The order of the levels of a spiked oscillator

In the continuum in three dimensions, H = −∇² + V(r) (ħ = 1, mass ½), with V(r) = r² + 10/r⁶. A level's label starts with its number of radial nodes plus one. In what order do the lowest levels come, and how short a proof does each step have?

Bounds are rounded outwards (lower ones down, upper ones up), and each staircase's heights away from the curve that it bounds, sometimes with an extra margin. Gaps between levels come from the printed numbers.

At a fixed energy ε, the reduced radial function obeys w″ = Qw, with Q = ℓ(ℓ + 1)/r² + (V − ε). By Sturm's theorem its zeros count the sector's levels below ε, and raising Q can only remove zeros. So a staircase above Q can prove that one level is below ε, and a staircase below Q that the next is above. The table lists consecutive levels from a validated integration, with the running number of states, not counting spin. It then gives the uncertified kinetic energy, the gap to the next level, between the middles of their intervals and relative to the lower one's kinetic energy, a separating ε, and the fewest steps found for the two staircases, with at most 60 each and round radii.

level | E between | states | ⟨T⟩ | gap | ε | steps
1s | 6.003 and 6.004 | 1 | 1.46 | 44% | 6.3 | 27 + 15
1p | 6.647 and 6.648 | 4 | 2.02 | 59% | 7.2 | 15 + 7
1d | 7.836 and 7.837 | 9 | 2.98 | 53% | 8.6 | 11 + 5
1f | 9.406 and 9.407 | 16 | 4.11 | 33% | 10.1 | 11 + 15
2s | 10.773 and 10.774 | 17 | 3.64 | 12% | – | none found
1g | 11.2006 and 11.2007 | 26 | 5.26 | 1.8% | – | none found
2p | 11.2971 and 11.2972 | 29 | 4.09 | 24% | 11.8 | 26 + 20
2d | 12.298 and 12.299 | 34 | 4.91 | 16% | 12.7 | 31 + 10
1h | 13.105 and 13.106 | 45 | 6.36 | – | – | –

Two of these pairs of staircases are written out below. On a step of height ±k², let a be k times its length. Then y = w′/w becomes k(y + k tanh a)/(k + y tanh a) for +k², and k(y − k tan a)/(k + y tan a) for −k². w starts at zero, and the last step adds a zero if it's entered with y < −k. A wall is an infinitely high step, which starts w at zero or ends the count. Each row gives the radius where a step ends, its height (proved in interval arithmetic), a, the new y and the zeros so far. The proof itself uses unrounded a and y.

For 1f < 10.1, Q = 10/r⁶ + 12/r² − 10.1 + r², and a staircase above Q must give at least one zero:
r | height | a | y | zeros
0.94 | wall | – | ∞ | 0
1.2 | 18.87 | 1.129 | 5.357 | 0
1.45 | 3.03 | 0.4352 | 2.685 | 0
1.65 | −1.21 | 0.2200 | 1.578 | 0
2.3 | −2.47 | 1.022 | −0.3749 | 0
2.5 | −1.88 | 0.2742 | −0.8240 | 0
2.7 | −1.13 | 0.2126 | −1.265 | 0
2.95 | 0.01 | 0.02500 | −1.847 | 0
3.3 | 1.9 | 0.4824 | −3.076 | 0
4.2 | 8.23 | 2.582 | 3.998 | 1
∞ | wall | – | – | 1

For 2s > 10.1, Q = 10/r⁶ − 10.1 + r², and a staircase below Q must give at most one zero:
r | height | a | y | zeros
0.76 | 42.37 | 4.947 | 6.510 | 0
0.88 | 12.2 | 0.4191 | 4.541 | 0
0.99 | 1.5 | 0.1347 | 3.144 | 0
1.1 | −3.25 | 0.1983 | 2.060 | 0
1.25 | −5.92 | 0.3650 | 0.8539 | 0
2.2 | −6.98 | 2.510 | 3.651 | 1
2.4 | −5.18 | 0.4552 | 1.421 | 1
2.6 | −4.29 | 0.4142 | 0.3920 | 1
2.75 | −3.31 | 0.2729 | −0.1105 | 1
2.9 | −2.52 | 0.2381 | −0.5043 | 1
3.1 | −1.68 | 0.2592 | −0.9457 | 1
3.3 | −0.48 | 0.1386 | −1.287 | 1
3.6 | 0.79 | 0.2666 | −1.695 | 1
4.6 | 2.86 | 1.691 | −1.824 | 1
∞ | 11.06 | – | k ≈ 3.326 | 1

For 2d < 12.7, Q = 10/r⁶ + 6/r² − 12.7 + r², and a staircase above Q must give at least two zeros:
r | height | a | y | zeros
0.68 | wall | – | ∞ | 0
0.81 | 101.89 | 1.312 | 11.67 | 0
0.9 | 32.51 | 0.5132 | 7.303 | 0
0.98 | 14.34 | 0.3029 | 5.371 | 0
1.05 | 5.8 | 0.1686 | 4.206 | 0
1.1 | 1.31 | 0.05723 | 3.530 | 0
1.15 | −0.88 | 0.04690 | 2.963 | 0
1.2 | −2.51 | 0.07921 | 2.470 | 0
1.25 | −3.74 | 0.09670 | 2.031 | 0
1.3 | −4.67 | 0.1081 | 1.630 | 0
1.35 | −5.38 | 0.1160 | 1.257 | 0
1.45 | −5.93 | 0.2435 | 0.5781 | 0
1.55 | −6.66 | 0.2581 | −0.09731 | 0
2 | −7.04 | 1.194 | −7.497 | 0
2.45 | −5.65 | 1.070 | 2.488 | 1
2.6 | −5.01 | 0.3357 | 1.230 | 1
2.7 | −4.56 | 0.2135 | 0.6816 | 1
2.8 | −4.07 | 0.2017 | 0.2516 | 1
2.9 | −3.55 | 0.1884 | −0.1050 | 1
3 | −3.01 | 0.1735 | −0.4134 | 1
3.1 | −2.45 | 0.1565 | −0.6892 | 1
3.2 | −1.86 | 0.1364 | −0.9416 | 1
3.3 | −1.25 | 0.1118 | −1.179 | 1
3.4 | −0.61 | 0.07810 | −1.406 | 1
3.5 | 0.05 | 0.02236 | −1.630 | 1
3.6 | 0.73 | 0.08544 | −1.859 | 1
3.7 | 1.44 | 0.1200 | −2.106 | 1
3.9 | 2.91 | 0.3412 | −2.599 | 1
4.2 | 5.29 | 0.6900 | −3.775 | 1
5 | 12.55 | 2.834 | 4.409 | 2
∞ | wall | – | – | 2

For 1h > 12.7, Q = 10/r⁶ + 30/r² − 12.7 + r², and a staircase below Q must give no zeros:
r | height | a | y | zeros
1.35 | 7.23 | 3.630 | 2.693 | 0
1.6 | 2.17 | 0.3683 | 1.953 | 0
1.8 | 0.09 | 0.06000 | 1.418 | 0
2 | −1.05 | 0.2049 | 0.9358 | 0
2.7 | −1.69 | 0.9100 | −0.3824 | 0
2.9 | −1.27 | 0.2254 | −0.6948 | 0
3.1 | −0.71 | 0.1685 | −0.9749 | 0
3.4 | 0.04 | 0.06000 | −1.360 | 0
3.8 | 1.46 | 0.4833 | −1.654 | 0
∞ | 3.82 | – | k ≈ 1.954 | 0